The one-dimensional soft-Coulomb model of [Li–H–He]³⁺

Three electrons on a continuous line repel by w(r) = 1/√(r² + 0.25), in atomic units. Fixed nuclei of charges 3, 1 and 2 at x = −3, 0 and 3 attract each with v(x) = −3/√((x + 3)² + 0.25) − 1/√(x² + 0.25) − 2/√((x − 3)² + 0.25). E is the lowest doublet, and E′ the lowest quartet. Nuclear repulsion is not included.

Bounds, including those on v, orbital energies and Onsager's cost, are rounded outwards (lower ones down, upper ones up). Gaps and the percentage recovered come from the printed numbers.

Cutting the line at ±9 with Neumann conditions can only lower E, and v ≥ −0.776 outside. With one, two or three electrons out there, their repulsion dropped and the rest bounded as below, the energy is at least −8.491 − 0.776 = −9.267, −4.954 − 2 × 0.776 = −6.506 or −3 × 0.776 = −2.328. So a lower bound for |x| < 9 holds on the whole line, up to −9.267.

At the nuclei, v(−3) = −6 − 1/√9.25 − 2/√36.25 = −6.661, v(0) = −3/√9.25 − 2 − 2/√9.25 = −3.644 and v(3) = −3/√36.25 − 1/√9.25 − 4 = −4.827. Inside the cuts, orbitals 1 to 6 have energies of at least −4.954, −3.534, −2.991, −2.638, −2.049, −1.704. Dropping w gives E ≥ −2 × 4.954 − 3.534 = −13.442.

Onsager: w is positive definite, so the three electrons with countercharges 1.5, 0.2 and 0.7 at −3, 0 and 3 have energy ≥ 0, self-terms included. In place of their repulsion, v becomes −1.5/√((x + 3)² + 0.25) − 0.8/√(x² + 0.25) − 1.3/√((x − 3)² + 0.25), at a cost of ½(3 + 1.5² + 0.2² + 0.7²)w(0) + 0.44w(3) + 1.05w(6) ≤ 6.100. The new levels inside the cuts give E ≥ −2 × 2.415 − 2.162 − 6.100 = −13.092, recovering 20% of w's effect (about 1.77).

A preliminary trial state gives E ≤ −11.66. Bazley's inequality w ≥ P[P(w + c)⁻¹P]⁻¹P − c holds for any projection P and shift c > 0. If P keeps the orbital products with energy under the cutoff −11.66 + 3c, all others stay at or above −11.66, and a finite matrix gives the bound. Projected singly, the pairs in the orbitals (1,1,2), even or odd under exchange, would trade means for harmonic means:
pair | number | ⟨w⟩ | 1/⟨1/(w + 0.15)⟩ − 0.15
(1,1) even | 1 | 1.459 | 1.321
(1,2) odd | 1.5 | 0.173 − 2×10⁻⁵ ≈ 0.173 | 0.171
(1,2) even | 0.5 | 0.173 + 2×10⁻⁵ ≈ 0.173 | 0.171
First order is about −13.442 + 1.459 + 1.5 × 0.173 + 0.5 × 0.173 ≈ −11.637. The cutoff −11.21 keeps nine doublets and gives −11.772. The best trial state's main configurations in the first eight orbitals have these uncertified weights.
orbitals | energy | in that matrix's lowest state | in the best trial state
(1,1,2) | −2 × 4.954 − 3.534 = −13.442 | 0.9976 | 0.9855
(1,2,6) | −4.954 − 3.534 − 1.704 = −10.192 | left out | 0.0035
(1,2,5) | −4.954 − 3.534 − 2.049 = −10.537 | left out | 0.0022
(1,2,3) | −4.954 − 3.534 − 2.991 = −11.479 | 0.0008 | 0.0021
(2,3,4) | −3.534 − 2.991 − 2.638 = −9.163 | left out | 0.0011
(1,1,3) | −2 × 4.954 − 2.991 = −12.899 | 0.0009 | 0.0010
(2,4,4) | −3.534 − 2 × 2.638 = −8.810 | left out | 0.0009
all others | – | 0.0007 | 0.0037

Rayleigh–Ritz with walls at ±9 gives upper bounds, and gaps are relative to w's effect, 1.77.
c | cutoff | Neumann states | lower | upper | gap | time
0.15 | −11.21 | 9 | −11.78 | −11.63 | 8.5% | 40 ms
0.5 | −10.16 | 24 | −11.731 | −11.653 | 4.4% | 50 ms
1 | −8.66 | 67 | −11.701 | −11.667 | 1.9% | 60 ms
2 | −5.66 | 348 | −11.685 | −11.673 | 0.68% | 0.15 s
3 | −2.66 | 1038 | −11.6800 | −11.6755 | 0.25% | 0.88 s
With fewer states, Neumann cuts at ±4 give −12.136 inside and −12.001 outside, and walls there give −11.174. Neumann cuts at ±5 give −11.693 inside and −10.402 outside, and walls there give −11.663. Altogether −11.6800 ≤ E ≤ −11.6755.

The same method encloses the other state.
state | bound without w (inside the cuts) | main orbitals and weight | lower | upper | minus E
lowest quartet | −11.479 | (1,2,3), 93% | −10.52310 | −10.52287 | [1.15240, 1.15713]

Moving the three nuclei gives:
spacings | nuclear repulsion | that plus E | E′ − E
2, 2 | 5w(2) + 6w(4) = 3.9138 | [−8.7971, −8.7874] | [1.09136, 1.10194]
2.5, 2.5 | 5w(2.5) + 6w(5) = 3.1552 | [−8.929, −8.918] | [1.08754, 1.09898]
3, 3 | 5w(3) + 6w(6) = 2.64054 | [−9.0395, −9.0349] | [1.15240, 1.15713]
3.5, 3.5 | 5w(3.5) + 6w(7) = 2.2692 | [−9.140, −9.128] | [1.22027, 1.23261]
4.5, 4.5 | 5w(4.5) + 6w(9) = 1.7700 | [−9.280, −9.268] | [1.32943, 1.34151]
The total falls at each step outwards.